Bounds on the magnetization of the infinite-U Hubbard model on a chain with triangles, hexagons and four sites per cell at n = 3/4

Spin-½ electrons move on an infinite one-dimensional lattice with sites A, B, C and D in each cell, and the operators c are projected so that no site is doubly occupied. Each cell's bonds, with the far end's cell offset in brackets, are of three types:
  α: A–B, A–C, B–D, C–D
  β: A–D
  γ: B–B(1), C–C(1)
Coordination numbers are 3 for A and D, and 4 for B and C.

  H = −Σ_bonds t T_ij,

with T_ij = Σ_σ (c†_iσ c_jσ + h.c.) and n_i = n_i↑ + n_i↓. Here t = −1. There are n = 3/4 electrons per site, or 3 per cell. Let m be twice the total Sᶻ per site, and e(m) the lowest energy per site at that m. How large can m be in a ground state, with and without a field term −b m?

Bounds are rounded outwards (lower ones down, upper ones up), the lines' intercepts down and trial values Φ up. Percentages come from the printed numbers, and the percentage of saturation is rounded up.

Lower bounds come from Anderson's argument. In a symmetry-averaged state equivalent terms have equal means, so one cell of H − μ Σ n_i − 2bSᶻ has the same mean as any cluster operator h with the same total coefficient for each type of term. That mean is at least the lowest level of h over all particle numbers. The equivalent sites are A ~ D and B ~ C. The coefficients are optimized on the sites A0 B0 C0 D0 B1, and then on A0 B0 C0 D0 A1 B1 C1 D1 B2 C2, there with T_ij and S_i·S_j allowed on further pairs (S_i the spin at i), in 14 s a point. Sites are named by position, so B1 is site B of cell 1. Upper bounds are from matrix-product states of bond dimension up to 56. The gap between the two is given relative to the energy 0.6999 that the lowest trial state gains over uncorrelated sites, filled at random. These have energy 0.

At m = 7/12, with sites numbered from 1 as listed, the coefficients on five sites, at μ = 1.92 and b = 0, round to
  h = 2.43(T_12 + T_24)/2 + 1.57(T_13 + T_34)/2 + T_14 + 2 T_25 − 3.84(n_1 + n_4)/2 − 2.38 n_2 − 0.4 n_3 − 1.06 n_5.
With 0, 1, 2, … electrons the lowest levels are about 0.00, −4.47, −7.39, −8.980, −8.977, −7.68. The proved minimum gives e ≥ [−8.9799 + 1.92 × 3]/4 ≥ −0.8050. A separate certificate, not shown, has less rounded coefficients, and its own minimum over all particle numbers gives −0.8046.

The table's other lower bounds, including all those on 10 sites, come from separate certificates that are not shown. Unless stated otherwise, what follows uses the better lower bound in each row. Full polarization is m = 3/4. Each certificate holds at every m, as a line of slope b below e(m).
m | lower bound, 5 sites | lower bound, 10 sites | upper bound | gap | the better bound's line
0 | −0.8046 | −0.7241 | −0.6999 | 3.5% | −0.7241
1/12 | −0.8046 | −0.7241 | −0.6984 | 3.7% | −0.7241
1/4 | −0.8046 | −0.7241 | −0.6961 | 4.0% | −0.7244 + 0.001m
5/12 | −0.8046 | −0.7231 | −0.6926 | 4.4% | −0.7286 + 0.013m
1/2 | −0.8046 | −0.7204 | −0.6896 | 4.4% | −0.7454 + 0.05m
7/12 | −0.8046 | −0.7144 | −0.6854 | 4.1% | −0.7944 + 0.137m
3/4 | −0.8046 | −0.6697 | −0.6680 | 0.24% | –
At full polarization any large enough b will do, so no line is listed.

Without a field, no line may lie above a trial energy at the ground state's m. Here the state with m = 0 reaches −0.6999, so m ≤ (−0.6999 + 0.7944)/0.137 ≤ 0.69. That is 92% of saturation at most. By convexity and spin reversal e(0) is the minimum, so full polarization costs at least −0.6697 + 0.6999 = 0.0302 and at most −0.6680 + 0.7241 = 0.0561 per site. To beat the state with m = 7/12, saturation needs b ≥ (−0.6697 + 0.6854)/(1/6) ≥ 0.094.

In a field, m minimizes e − bm. A line a + sm and a trial value Φ of e − bm then require a + (s − b)m ≤ Φ.
  At b = 0.08 the state with m = 7/12 reaches −0.7320, so m ≥ (−0.7320 + 0.7241)/(0 − 0.08) ≥ 0.09.
  At b = 0.1 the state with m = 7/12 reaches −0.7437, so m ≥ (−0.7437 + 0.7241)/(0 − 0.1) ≥ 0.19.
  At b = 0.02 or 0.06 the table's lines give no useful limit on m.

Convexity also brackets the field that holds a given m between chords (lower limits under 0.01 are left out):
  m = 1/12: b ≤ (−0.6854 + 0.7241)/0.5 ≤ 0.08
  m = 1/4: b ≤ (−0.6680 + 0.7241)/0.5 ≤ 0.12
  m = 5/12: b ≤ (−0.6680 + 0.7231)/(1/3) ≤ 0.17
  m = 1/2: b ≤ (−0.6680 + 0.7204)/0.25 ≤ 0.21
  m = 7/12: b ≤ (−0.6680 + 0.7144)/(1/6) ≤ 0.28